Which occupied and virtual blocks of T1 and T2 matter: 10 electrons in 8 orbitals of the singlet N[C]S with its C–S bond stretched to 3.80 Å

The singlet CH₃NS (SMILES N[C]S), with its C–S bond stretched from 1.70 to 3.80 Å. Bond lengths in Å: N–C 1.31. We keep 10 electrons in 8 localized RHF/def2-SVP orbitals, and freeze the other 22. Filled in the mean field: 1 = σ(N–C), 2 = σ(C–S), 3 = π(N–C), 4 = sp(C), 5 = p(S). Empty: 6 = π*(N–C), 7 = σ*(C–S), 8 = σ*(N–C).

H = Σ h_pq E_pq + ½ Σ (pq|rs)(E_pq E_rs − δ_qr E_ps), where E_pq = a_p†a_q + b_p†b_q, and a and b annihilate up and down electrons. Our bounds are for this finite model, defined by these rounded integrals, with h_pq = h_qp, (pq|rs) = (qp|rs) = (rs|pq) and all others zero. Repulsion integrals under 8 were replaced by their mean field. All energies are in millihartree.
h11 = −4617, h22 = −2498, h33 = −3544, h44 = −3494, h55 = −2168, h66 = −3390, h77 = −3203, h88 = −3263, h12 = −5, h14 = −114, h18 = 12, h24 = −31, h27 = −478, h28 = 21, h35 = −2, h36 = 79, h47 = −62, h48 = 143, h78 = 10
(11|11) = 841, (11|22) = 214, (11|33) = 588, (11|44) = 421, (11|55) = 125, (11|66) = 529, (11|77) = 428, (11|88) = 719, (22|22) = 345, (22|33) = 184, (22|44) = 237, (22|55) = 340, (22|66) = 220, (22|77) = 281, (22|88) = 220, (33|33) = 568, (33|44) = 337, (33|55) = 118, (33|66) = 453, (33|77) = 331, (33|88) = 537, (44|44) = 644, (44|55) = 140, (44|66) = 520, (44|77) = 472, (44|88) = 479, (55|55) = 466, (55|66) = 131, (55|77) = 205, (55|88) = 128, (66|66) = 552, (66|77) = 435, (66|88) = 543, (77|77) = 448, (77|88) = 448, (88|88) = 688
(13|13) = 70, (14|14) = 8, (16|16) = 21, (17|17) = 19, (18|18) = 160, (24|24) = 20, (25|25) = 19, (27|27) = 120, (34|34) = 15, (36|36) = 112, (38|38) = 29, (46|46) = 84, (47|47) = 76, (48|48) = 42, (67|67) = 20, (68|68) = 39, (78|78) = 30
(11|14) = −8, (11|18) = 57, (11|27) = 142, (11|28) = −10, (11|36) = 33, (11|48) = −67, (22|18) = −23, (22|24) = 8, (22|27) = −57, (22|36) = −23, (22|47) = 17, (33|14) = −8, (33|18) = 84, (33|27) = 99, (33|36) = 92, (33|48) = −48, (44|18) = −92, (44|27) = 158, (44|36) = −105, (44|48) = 54, (44|78) = 12, (55|27) = −112, (55|36) = −8, (55|47) = 14, (66|14) = 8, (66|18) = −44, (66|27) = 143, (66|36) = −50, (66|48) = −13, (77|14) = 12, (77|18) = −71, (77|27) = 106, (77|36) = −64, (77|47) = 9, (88|18) = 18, (88|27) = 149, (88|28) = −10, (88|36) = 8, (88|48) = −39
(12|17) = 10, (12|47) = 12, (12|78) = −12, (13|34) = 8, (13|38) = 17, (13|46) = −29, (13|68) = 42, (14|18) = −23, (14|36) = −16, (14|48) = −9, (16|34) = −11, (16|38) = 22, (16|46) = 18, (16|68) = −13, (17|24) = 11, (17|28) = −10, (17|47) = 21, (17|78) = −21, (18|27) = −32, (18|36) = 102, (18|48) = −19, (24|47) = 38, (24|78) = −12, (25|57) = −11, (26|67) = 10, (27|36) = −28, (28|47) = −11, (28|78) = 13, (34|38) = −10, (34|46) = −33, (34|68) = 11, (36|48) = −17, (37|67) = −9, (38|46) = 11, (46|68) = −27, (47|78) = −24

We want the energy E of the lowest singlet to within 0.4, using only some blocks of the three-index conditions. A block takes each factor from one class of the mean field's orbitals: occupied (o), {1,2,3,4,5}; virtual (v), {6,7,8}. The variational 2-RDM (two-electron reduced density matrix) lower bound, or bootstrap, is a semidefinite program. Its unknowns are the one- and two-body moments (expectation values), and it minimizes ⟨H⟩ under conditions that the true state meets. The moments that it finds, the minimizer, need not be those of any state. They can be taken real, and averaged over spin rotations and the changes of orbitals' signs that leave H unchanged. We start with the sum rules ⟨N⟩ = 10, ⟨E_pq N⟩ = 10⟨E_pq⟩ and ⟨S²⟩ = 0, and with ⟨O†O⟩ ≥ 0 for every O that removes two electrons (the P condition), adds two (Q) or moves one (G). At each step we try further conditions, shortlist them, and from that list keep the cheapest that meets the target, or else the cheapest that gains at least half as much as the best. A new block can be a matrix of its own, or share one with other blocks, which adds the entries between them. If it joins the last matrix that we kept, we count only the rise in cost.

For orbital 1, say, α1 = a1†a1, β1 = b1†b1, α1′ = 1 − α1, n1 = E11, m1 = 2 − n1, S1 is its spin, and z1 and d1 project on zero and double occupation. A configuration lists the number of electrons in each orbital. The upper bound comes from a trial state, here the lowest singlet eigenvector, at −19334.764. Its main configurations, with their weights rounded down, are 22222000 74.5%, 20222020 12.6%, 21222010 8.1%, 22022200 0.83%, 22202200 0.80%, 12122101 0.57%. Numbers are computed in floating point unless they are called proved. Proved bounds are rounded outwards. Unproved energies and gains can be off by 1 in their last digit, as we round them so that they add up. Working uses the printed numbers, an expectation value given without working uses the unrounded moments, and a 0 may be a small number rounded.

Step 1. P, Q and G give −19347.380, which leaves a gap of 12.616. We show a few of the moments, rounded, in units of 10⁻⁴. We mostly pick ones that differ a lot from the trial state's, or that a test below depends on.
moment | meaning | trial state | minimizer
m1m2 | holes in σ(N–C) times holes in σ(C–S) | 62 | 179
m1n8 | holes in σ(N–C) times electrons in σ*(N–C) | 219 | 335
m3m4 | holes in π(N–C) times holes in sp(C) | 25 | 463
m3n6 | holes in π(N–C) times electrons in π*(N–C) | 533 | 829
n6n7 | electrons in π*(N–C) times electrons in σ*(C–S) | 197 | 679
E81² | a pair from σ(N–C) to σ*(N–C) | −1097 | −1345
E61E83 | electrons from σ(N–C) to π*(N–C) and from π(N–C) to σ*(N–C) | 358 | 46
Against the trial state, the minimizer changes the terms of H that move no electrons by +12.38. Among the others, it saves most on moving two electrons from σ(N–C) and π(N–C) to π*(N–C) and σ*(N–C) (−5.55), then a pair from σ(N–C) to σ*(N–C) (−3.95), then a pair from sp(C) to π*(N–C) (−3.93).
With K = n6 + n7 + n8 electrons excited, ⟨K(K − 1)⟩/⟨K⟩ would be 1 for double excitations alone. It is 0.92 in the trial state and 1.26 in the minimizer, whose excitations come in larger bunches.

To find the numbered tests, we scan thousands of simple three-index inequalities at the minimizer, and pick a few that it breaks, favouring short ones with a large estimated gain.

Erdahl's T2 condition is ⟨O†O + OO†⟩ ≥ 0 for any sum O of products of a creator followed by two annihilators. The three-body terms cancel.
(1) This tests the amplitude for moving a pair from sp(C) to π*(N–C) with the T2 operators u = b4†a3a6 and v = b6†a3a4, writing (u,v) for ⟨u†v + vu†⟩.
(u,u) = ⟨α3β4′α6 + α3′β4α6′⟩ = ⟨½ m3 − ¼ m3m4 − ¼ m3n6 + ¼ m4n6 + ⅓ S3·S4 + ⅓ S3·S6 + ⅓ S4·S6⟩ = ½(464) − ¼(463) − ¼(829) + ¼(879) + ⅓(3) + ⅓(−68) + ⅓(−12) ≈ 103
(v,v) = ⟨α3α4β6′ + α3′α4′β6⟩ = ⟨1 − ½ m3 − ½ m4 − ½ n6 + ¼ m3m4 + ¼ m3n6 + ¼ m4n6 + ⅓ S3·S4 + ⅓ S3·S6 + ⅓ S4·S6⟩ = 10000 − ½(464) − ½(539) − ½(702) + ¼(463) + ¼(829) + ¼(879) + ⅓(3) + ⅓(−68) + ⅓(−12) ≈ 9665
(u,v) = ⟨−a6†b6†b4a4⟩ = ⟨−½ E64²⟩ = −½(−2495) = 1247.5
For O = 8u − v, (O,O) = 64(103) + 9665 − 16(1247.5) = −3703, which is impossible. The trial state gives 625.

(2) This tests the amplitude for moving two electrons from σ(N–C) and σ(C–S) to σ*(C–S) and σ*(N–C) with the T2 operators u = E21a8, v = E78a8 and w = E71a1.
(u,u) = ⟨m1 − ½ m1m2 − ½ m1n8 + ½ m2n8 − 2 S1·S2⟩ = 205 − ½(179) − ½(335) + ½(101) − 2(10) = −21.5, which is already impossible
(v,v) = ⟨½ n7 + d8 − ½ n7n8⟩ = ½(3746) + 68 − ½(230) = 1826
(w,w) = ⟨1 − m1 − ½ n7 + z1 + ½ m1n7⟩ = 10000 − 205 − ½(3746) + 53 + ½(272) = 8111
(u,v) = ⟨½ E21E87⟩ = ½(402) = 201
(u,w) = ⟨−½ E71E82 − ½ E81E72⟩ = −½(556) − ½(326) = −441
(v,w) = ⟨½ E81²⟩ = ½(−1345) = −672.5
For O = 19u − 2v + w, (O,O) = 361(−21.5) + 4(1826) + 8111 − 76(201) + 38(−441) − 4(−672.5) = −21690.5, which is impossible. The trial state gives 25659.

T1 is like T2, but for products of three annihilators.
A condition's cost is its number of Lagrange multipliers: one for an equation or inequality, and r(r + 1)/2 for each spin block with r rows, which makes 6304 for P, Q and G. Its least eigenvalue is that of its matrix at the current minimizer, in the moments' units, with a row for each distinct product of operators. Its gain is the rise in the bound when we add it and solve again.
condition | cost | least eigenvalue | gain
T1 on ooo | 875 | 7549 | 0.000
T1 on oov | 3315 | −59 | 1.439
T1 on ovv | 1155 | −36 | 1.054
T1 on vvv | 37 | 7665 | 0.000
T2 on o†oo | 9150 | −73 | 0.540
T2 on o†ov | 14175 | −84 | 2.317
T2 on o†vv | 1155 | 7576 | 0.000
T2 on v†oo | 3315 | 7542 | 0.000
T2 on v†ov | 5130 | −36 | 0.509
T2 on v†vv | 423 | 17 | 0.000
We keep T1 on oov, and the gap falls to 11.177.

Step 2.
moment | meaning | trial state | minimizer
m1n7 | holes in σ(N–C) times electrons in σ*(C–S) | 66 | 303
m3m4 | holes in π(N–C) times holes in sp(C) | 25 | 328
n6n7 | electrons in π*(N–C) times electrons in σ*(C–S) | 197 | 673
E64² | a pair from sp(C) to π*(N–C) | −2028 | −2500
E61E83 | electrons from σ(N–C) to π*(N–C) and from π(N–C) to σ*(N–C) | 358 | 170
⟨K(K − 1)⟩/⟨K⟩ is 1.19, against 0.92 in the trial state.

(3) This tests the amplitude for moving a pair from sp(C) to π*(N–C) with the T2 operators u = b4†a3a6, v = b3†a4a6 and w = b6†a3a4.
(u,u) = ⟨α3β4′α6 + α3′β4α6′⟩ = ⟨½ m3 − ¼ m3m4 − ¼ m3n6 + ¼ m4n6 + ⅓ S3·S4 + ⅓ S3·S6 + ⅓ S4·S6⟩ = 128
(v,v) = ⟨β3′α4α6 + β3α4′α6′⟩ = ⟨½ m4 − ¼ m3m4 + ¼ m3n6 − ¼ m4n6 + ⅓ S3·S4 + ⅓ S3·S6 + ⅓ S4·S6⟩ = 131
(w,w) = ⟨α3α4β6′ + α3′α4′β6⟩ = ⟨1 − ½ m3 − ½ m4 − ½ n6 + ¼ m3m4 + ¼ m3n6 + ¼ m4n6 + ⅓ S3·S4 + ⅓ S3·S6 + ⅓ S4·S6⟩ = 9601
(u,v) = ⟨−a4†b4†b3a3⟩ = ⟨−½ E43²⟩ = −121
(u,w) = ⟨−a6†b6†b4a4⟩ = ⟨−½ E64²⟩ = 1250
(v,w) = ⟨a6†b6†b3a3⟩ = ⟨½ E63²⟩ = −1055
For O = 6u − 2v − w, (O,O) = 36(128) + 4(131) + 9601 − 24(−121) − 12(1250) + 4(−1055) = −1583, which is impossible. The trial state gives 705.

(4) This tests a diagonal element of T1 on σ(N–C), σ*(C–S) and σ*(N–C), with u = a1a7a8.
(u,u) = ⟨α1α7α8 + α1′α7′α8′⟩ = ⟨½ m1 − ¼ m1n7 − ¼ m1n8 + ¼ n7n8 + ⅓ S1·S7 + ⅓ S1·S8 + ⅓ S7·S8⟩ = ½(197) − ¼(303) − ¼(315) + ¼(222) + ⅓(−12) + ⅓(−56) + ⅓(−10) = −26.5, which is impossible. The trial state gives 7.5.

From here on we list a block on its own only if its least eigenvalue is negative, and among the six lowest for single blocks. We try only a few shared matrices: up to five that add a block to the last matrix that we kept and, from step 3, up to two that pair new blocks of the other type, T1 or T2. Where there are more to choose from, we compare their least eigenvalues, and favour low ones. We solve with 12 conditions, and list 7.
condition | cost | least eigenvalue | gain
T1 on ovv | 1155 | −37 | 0.807
T2 on o†oo | 9150 | −28 | 0.091
T2 on o†ov | 14175 | −58 | 1.533
T2 on v†ov | 5130 | −22 | 0.040
T1 on oov and ooo in one matrix | 4175 | −5.2 | 0.127
T1 on oov and ovv in one matrix | 4980 | −54 | 2.196
T1 on oov and vvv in one matrix | 667 | −18 | 0.499
The last addition has cut the gain of T2 on v†ov from 0.509 to 0.040. We keep T1 on oov and ovv in one matrix, and the gap falls to 8.981.

Step 3.
moment | meaning | trial state | minimizer
m3m4 | holes in π(N–C) times holes in sp(C) | 25 | 294
m3n6 | holes in π(N–C) times electrons in π*(N–C) | 533 | 739
n6n7 | electrons in π*(N–C) times electrons in σ*(C–S) | 197 | 681
E72 | an electron from σ(C–S) to σ*(C–S) | 2093 | 1991
E64² | a pair from sp(C) to π*(N–C) | −2028 | −2436
⟨K(K − 1)⟩/⟨K⟩ is 1.20, against 0.92 in the trial state.

(5) This tests the amplitude for moving a pair from sp(C) to π*(N–C) with the T2 operators u = a4†a3a6 and v = b6†a3b4.
(u,u) = ⟨α3α4′α6 + α3′α4α6′⟩ = ⟨½ m3 − ¼ m3m4 − ¼ m3n6 + ¼ m4n6 − ⅓ S3·S4 + ⅓ S3·S6 − ⅓ S4·S6⟩ = ½(429) − ¼(294) − ¼(739) + ¼(787) − ⅓(−8) + ⅓(−76) − ⅓(10) = 127
(v,v) = ⟨α3β4β6′ + α3′β4′β6⟩ = ⟨1 − ½ m3 − ½ m4 − ½ n6 + ¼ m3m4 + ¼ m3n6 + ¼ m4n6 − ⅓ S3·S4 + ⅓ S3·S6 − ⅓ S4·S6⟩ = 10000 − ½(429) − ½(512) − ½(726) + ¼(294) + ¼(739) + ¼(787) − ⅓(−8) + ⅓(−76) − ⅓(10) = 9595.5
(u,v) = ⟨a6†b6†b4a4⟩ = ⟨½ E64²⟩ = ½(−2436) = −1218
For O = 8u + v, (O,O) = 64(127) + 9595.5 + 16(−1218) = −1764.5, which is impossible. The trial state gives 705.

(6) This tests the amplitude for moving a pair from sp(C) to π*(N–C) with the T1 operators u = a3a6b6, v = a3a4b4 and w = a3a7b7.
(u,u) = ⟨α3α6β6 + α3′α6′β6′⟩ = ⟨½ m3 + d6 − ½ m3n6⟩ = 133
(v,v) = ⟨α3α4β4 + α3′α4′β4′⟩ = ⟨1 − ½ m3 − m4 + z4 + ½ m3m4⟩ = 9643
(w,w) = ⟨α3α7β7 + α3′α7′β7′⟩ = ⟨½ m3 + d7 − ½ m3n7⟩ = 1453
(u,v) = ⟨a6†b6†b4a4⟩ = ⟨½ E64²⟩ = −1218
(u,w) = ⟨a7†b7†b6a6⟩ = ⟨½ E76²⟩ = −10
(v,w) = ⟨a7†b7†b4a4⟩ = ⟨½ E74²⟩ = −618
For O = 16u + 2v + w, (O,O) = 256(133) + 4(9643) + 1453 + 64(−1218) + 32(−10) + 4(−618) = −6671, which is impossible. The trial state gives 2684.

We solve with 12 conditions, and list 7.
condition | cost | least eigenvalue | gain
T2 on o†oo | 9150 | −21 | 0.086
T2 on o†ov | 14175 | −34 | 0.636
T2 on v†ov | 5130 | −0.07 | 0.000
T1 on oov, ovv and ooo in one matrix | 6125 | −44 | 1.845
T1 on oov, ovv and vvv in one matrix | 1042 | −43 | 1.037
T2 on o†ov and v†oo in one matrix | 30990 | −55 | 2.065
T2 on o†oo and o†ov in one matrix | 45825 | −54 | 1.777
We keep T1 on oov, ovv and vvv in one matrix, and the gap falls to 7.944.

Step 4.
moment | meaning | trial state | minimizer
m5 | holes in p(S) | 0 | 109
m1m5 | holes in σ(N–C) times holes in p(S) | 0 | 96
m1n8 | holes in σ(N–C) times electrons in σ*(N–C) | 219 | 276
n6n7 | electrons in π*(N–C) times electrons in σ*(C–S) | 197 | 662
E63² | a pair from π(N–C) to π*(N–C) | −1954 | −2185
Against the trial state, the minimizer changes the terms of H that move no electrons by +11.06. Among the others, it saves most on moving a pair from π(N–C) to π*(N–C) (−2.58), then a pair from σ(N–C) to σ*(N–C) (−2.50), then two electrons from σ(C–S) and π(N–C) to π*(N–C) and σ*(C–S) (−2.24).
⟨K(K − 1)⟩/⟨K⟩ is 1.18, against 0.92 in the trial state.

(7) This tests the spins and occupations of σ(N–C), p(S) and σ*(N–C) with the T2 operators u = E51a8 and v = E58a1.
(u,u) = ⟨m1 − ½ m1m5 − ½ m1n8 + ½ m5n8 − 2 S1·S5⟩ = 180 − ½(96) − ½(276) + ½(81) − 2(13) = 8.5
(v,v) = ⟨m1 − ½ m1m5 − ½ m1n8 + ½ m5n8 − 2 S5·S8⟩ = 180 − ½(96) − ½(276) + ½(81) − 2(20) = −5.5, which is already impossible
(u,v) = ⟨−½ m1 + ¼ m1m5 + ¼ m1n8 − ¼ m5n8 + S1·S5 − S1·S8 + S5·S8⟩ = −½(180) + ¼(96) + ¼(276) − ¼(81) + 13 − (−54) + 20 ≈ 70
For O = u − v, (O,O) = 8.5 + (−5.5) − 2(70) = −137, which is impossible. The trial state gives 33.

We solve with 10 conditions, and list 5.
condition | cost | least eigenvalue | gain
T2 on o†oo | 9150 | −19 | 0.108
T2 on o†ov | 14175 | −25 | 0.935
T1 on oov, ovv, vvv and ooo in one matrix | 6455 | −43 | 1.664
T2 on o†oo and o†ov in one matrix | 45825 | −47 | 1.943
T2 on o†ov and v†oo in one matrix | 30990 | −43 | 1.888
The last addition has raised the gain of T2 on o†ov from 0.636 to 0.935. We keep T1 on oov, ovv, vvv and ooo in one matrix, and the gap falls to 6.280.

Step 5.
moment | meaning | trial state | minimizer
m5 | holes in p(S) | 0 | 86
n6n7 | electrons in π*(N–C) times electrons in σ*(C–S) | 197 | 496
S5·S7 | spin correlation of p(S) and σ*(C–S) | 0 | −51
E72 | an electron from σ(C–S) to σ*(C–S) | 2093 | 2009
E63² | a pair from π(N–C) to π*(N–C) | −1954 | −2154
⟨K(K − 1)⟩/⟨K⟩ is 1.13, against 0.92 in the trial state.

We solve with 8 conditions, and list 4.
condition | cost | least eigenvalue | gain
T2 on o†oo | 9150 | −13 | 0.036
T2 on o†ov | 14175 | −19 | 0.448
T2 on o†oo and o†ov in one matrix | 45825 | −30 | 1.174
T2 on o†ov and v†oo in one matrix | 30990 | −27 | 0.968
We keep T2 on o†ov and v†oo in one matrix, and the gap falls to 5.312.

Step 6.
moment | meaning | trial state | minimizer
m5 | holes in p(S) | 0 | 51
n6 | electrons in π*(N–C) | 541 | 684
n6n7 | electrons in π*(N–C) times electrons in σ*(C–S) | 197 | 388
E72 | an electron from σ(C–S) to σ*(C–S) | 2093 | 2041
E81E63 | electrons from σ(N–C) to σ*(N–C) and from π(N–C) to π*(N–C) | −1597 | −1670

We solve with 8 conditions, and list 4.
condition | cost | least eigenvalue | gain
T2 on o†ov, v†oo and o†oo in one matrix | 42525 | −31 | 1.122
T2 on o†ov, v†oo and o†vv in one matrix | 12855 | −16 | 0.270
T2 on o†ov, v†oo and v†ov in one matrix | 30105 | −18 | 0.784
T2 on o†ov, v†oo and v†vv in one matrix | 7443 | −14 | 0.885
We keep T2 on o†ov, v†oo and v†vv in one matrix, and the gap falls to 4.427.

Step 7.
moment | meaning | trial state | minimizer
m5 | holes in p(S) | 0 | 52
n6 | electrons in π*(N–C) | 541 | 675
S5·S7 | spin correlation of p(S) and σ*(C–S) | 0 | −28
E72 | an electron from σ(C–S) to σ*(C–S) | 2093 | 2037
E63² | a pair from π(N–C) to π*(N–C) | −1954 | −2138
Against the trial state, the minimizer changes the terms of H that move no electrons by +9.04. Among the others, it saves most on moving an electron from σ(C–S) to σ*(C–S) (−2.16), then a pair from π(N–C) to π*(N–C) (−2.06), then an electron from π(N–C) to π*(N–C) (−1.64).

We solve with 6 conditions, and list 3.
condition | cost | least eigenvalue | gain
T2 on o†ov, v†oo, v†vv and o†oo in one matrix | 46350 | −29 | 1.567
T2 on o†ov, v†oo, v†vv and o†vv in one matrix | 14205 | −8.0 | 0.290
T2 on o†ov, v†oo, v†vv and v†ov in one matrix | 32940 | −15 | 1.064
We keep T2 on o†ov, v†oo, v†vv and v†ov in one matrix, and the gap falls to 3.363.

We stop here, at our limit of seven steps.

T2′ extends T2 by letting each of its two squares add its own single annihilators, on any of the same orbitals, to O.
These seven additions cost 87165, and fall short of the target. Leaving out each matrix in turn would lose 0.167 and 2.917. For comparison, P, Q and G would leave 6.280 with all of T1 at a cost of 15792, or 0.423 with all of T2′ at a cost of 164856.

For the conditions that we kept, the Lagrange multipliers write H as a constant plus terms with nonnegative expectation values (a sum-of-squares certificate, too long to print). Rounding them and the trial state, checking in exact arithmetic and rounding the result outwards proves −19338.127 ≤ E ≤ −19334.764.
Evaluating the certificate in the trial state shows where the remaining gap is, rounded so as to add up: 0.421 in Q, 1.278 in G, 0.332 in T1 on oov, ovv, vvv and ooo in one matrix and 1.332 in T2 on o†ov, v†oo, v†vv and v†ov in one matrix. The other condition has under 0.001.